Ising network of seven spins with a uniform cavity mode

With Pauli matrices X, Y, Z, and no cut-off on the quanta, whose energy is the unit,
H = h + a†a + gV(a + a†), g = 0.3,
h = X₁ + X₂ + X₃ + X₄ + X₅ + X₆ + X₇ + 0.5(Z₁Z₂ + Z₂Z₃ + Z₃Z₄ + Z₃Z₅ + Z₃Z₆ + Z₃Z₇ + Z₆Z₇),
V = Z₁ + Z₂ + Z₃ + Z₄ + Z₅ + Z₆ + Z₇.
Enclose the lowest energy E.

Bounds are rounded outwards (lower ones down, upper ones up). Gaps come from the printed numbers.

h has the lowest level −7.406. With |A|² = A†A, dropping |a + gV|² leaves h − 0.09V² ≥ −7.981, where
V² = 7 + 2(Z₁Z₂ + Z₁Z₃ + Z₁Z₄ + Z₁Z₅ + Z₁Z₆ + Z₁Z₇ + Z₂Z₃ + Z₂Z₄ + Z₂Z₅ + Z₂Z₆ + Z₂Z₇ + Z₃Z₄ + Z₃Z₅ + Z₃Z₆ + Z₃Z₇ + Z₄Z₅ + Z₄Z₆ + Z₄Z₇ + Z₅Z₆ + Z₅Z₇ + Z₆Z₇).
The bound ignores the commutators
C = [h, V] = −2i(Y₁ + Y₂ + Y₃ + Y₄ + Y₅ + Y₆ + Y₇),
D = [V, C] = −4(X₁ + X₂ + X₃ + X₄ + X₅ + X₆ + X₇),
C†C = 28 + 8(Y₁Y₂ + Y₁Y₃ + Y₁Y₄ + Y₁Y₅ + Y₁Y₆ + Y₁Y₇ + Y₂Y₃ + Y₂Y₄ + Y₂Y₅ + Y₂Y₆ + Y₂Y₇ + Y₃Y₄ + Y₃Y₅ + Y₃Y₆ + Y₃Y₇ + Y₄Y₅ + Y₄Y₆ + Y₄Y₇ + Y₅Y₆ + Y₅Y₇ + Y₆Y₇).

Eigenstates have ⟨[H, Va]⟩ = ⟨(C − V)a − gV²⟩ = 0. Adding cg times this and its adjoint turns the square into |a + g(1 − c)V − gcC|², and leaves h − g²[(1 + c²)V² − c(1 − c)D + c²C†C]. Its lowest level, a lower bound on E for any c, is at least −7.800 at c = 0.1, −7.751 at 0.15, −7.730 at 0.2, −7.738 at 0.25 and −7.776 at 0.3 (near the best of eleven values tried, 60 ms in all). For c = 0.2 the operator is
h − 0.0936V² + 0.0144D − 0.0036C†C = −0.756 + 0.9424(X₁ + X₂ + X₃ + X₄ + X₅ + X₆ + X₇) − 0.0288(Y₁Y₂ + Y₁Y₃ + Y₁Y₄ + Y₁Y₅ + Y₁Y₆ + Y₁Y₇ + Y₂Y₃ + Y₂Y₄ + Y₂Y₅ + Y₂Y₆ + Y₂Y₇ + Y₃Y₄ + Y₃Y₅ + Y₃Y₆ + Y₃Y₇ + Y₄Y₅ + Y₄Y₆ + Y₄Y₇ + Y₅Y₆ + Y₅Y₇ + Y₆Y₇) + 0.3128(Z₁Z₂ + Z₂Z₃ + Z₃Z₄ + Z₃Z₅ + Z₃Z₆ + Z₃Z₇ + Z₆Z₇) − 0.1872(Z₁Z₃ + Z₁Z₄ + Z₁Z₅ + Z₁Z₆ + Z₁Z₇ + Z₂Z₄ + Z₂Z₅ + Z₂Z₆ + Z₂Z₇ + Z₄Z₅ + Z₄Z₆ + Z₄Z₇ + Z₅Z₆ + Z₅Z₇).

The adiabatic bound works with the coordinate q = (a + a†)/2 instead. The zero-point energy of an oscillator of frequency κ gives a†a ≥ (1 − κ²)q² − (1 − κ)/2, and what is left can be minimized at each q. The lowest level of h + 0.6qV is concave in q, so it lies above its chords, and its slope is at most 4.2 in size. At q = 0, ±0.4, …, ±2.8 it is at least −7.407, −7.544, −7.931, −8.522, −9.273, −10.15, −11.128, −12.192. With κ = 0.45 the worst piece is −7.157 − 0.9675q + 0.7975q² − 0.275, at q ≈ 0.607, so E ≥ −7.726. A finer and wider grid gives −7.699 at κ = 0.45, and a coherent state at q = 0 gives E ≤ −7.406.

Ritz gives −7.548 with 1 quantum, −7.584 with 2, −7.5998 with 4 and −7.6010167 with 8. From below, E ≥ x if every 128×128 pivot Fₙ = h + n − x − (n + 1)g²VFₙ₊₁⁻¹V is positive, where a completed square shows Fₙ ≥ n/2 for large n. With that and Ritz at 27 quanta, E is in [−7.6010190, −7.6010189] (0.5 s). Relative to the shift from h's level (≈ 0.195) the gaps are 195% (square), 66% (commutator) and 50% (adiabatic).

uncertified means | h | V² | D | C†C
lowest level at c = 0 | −7.25 | 8.10 | 26.27 | 26.19
at c = 0.2 | −7.27 | 7.90 | 25.99 | 27.48
Ritz state, with ⟨a†a⟩ ≈ 0.16 | −7.19 | 6.97 | 25.57 | 36.42

As g varies, with the lower bounds on the left:
g | square | commutator (c) | adiabatic (κ) | E | coherent state
0.075 | −7.436 | −7.422 (0.2) | −7.422 (0.97) | [−7.416, −7.415] | −7.406
0.15 | −7.528 | −7.470 (0.2) | −7.467 (0.88) | [−7.444, −7.443] | −7.406
0.225 | −7.697 | −7.562 (0.2) | −7.557 (0.7) | [−7.499, −7.498] | −7.406
0.3 | −7.981 | −7.730 (0.2) | −7.699 (0.45) | [−7.602, −7.601] | −7.406
0.45 | −9.510 | −9.177 (0.15) | −9.280 (0.05) | [−8.908, −8.907] | −8.789
0.6 | −15.260 | −15.175 (0.05) | −15.538 (0) | [−15.060, −15.059] | −15.034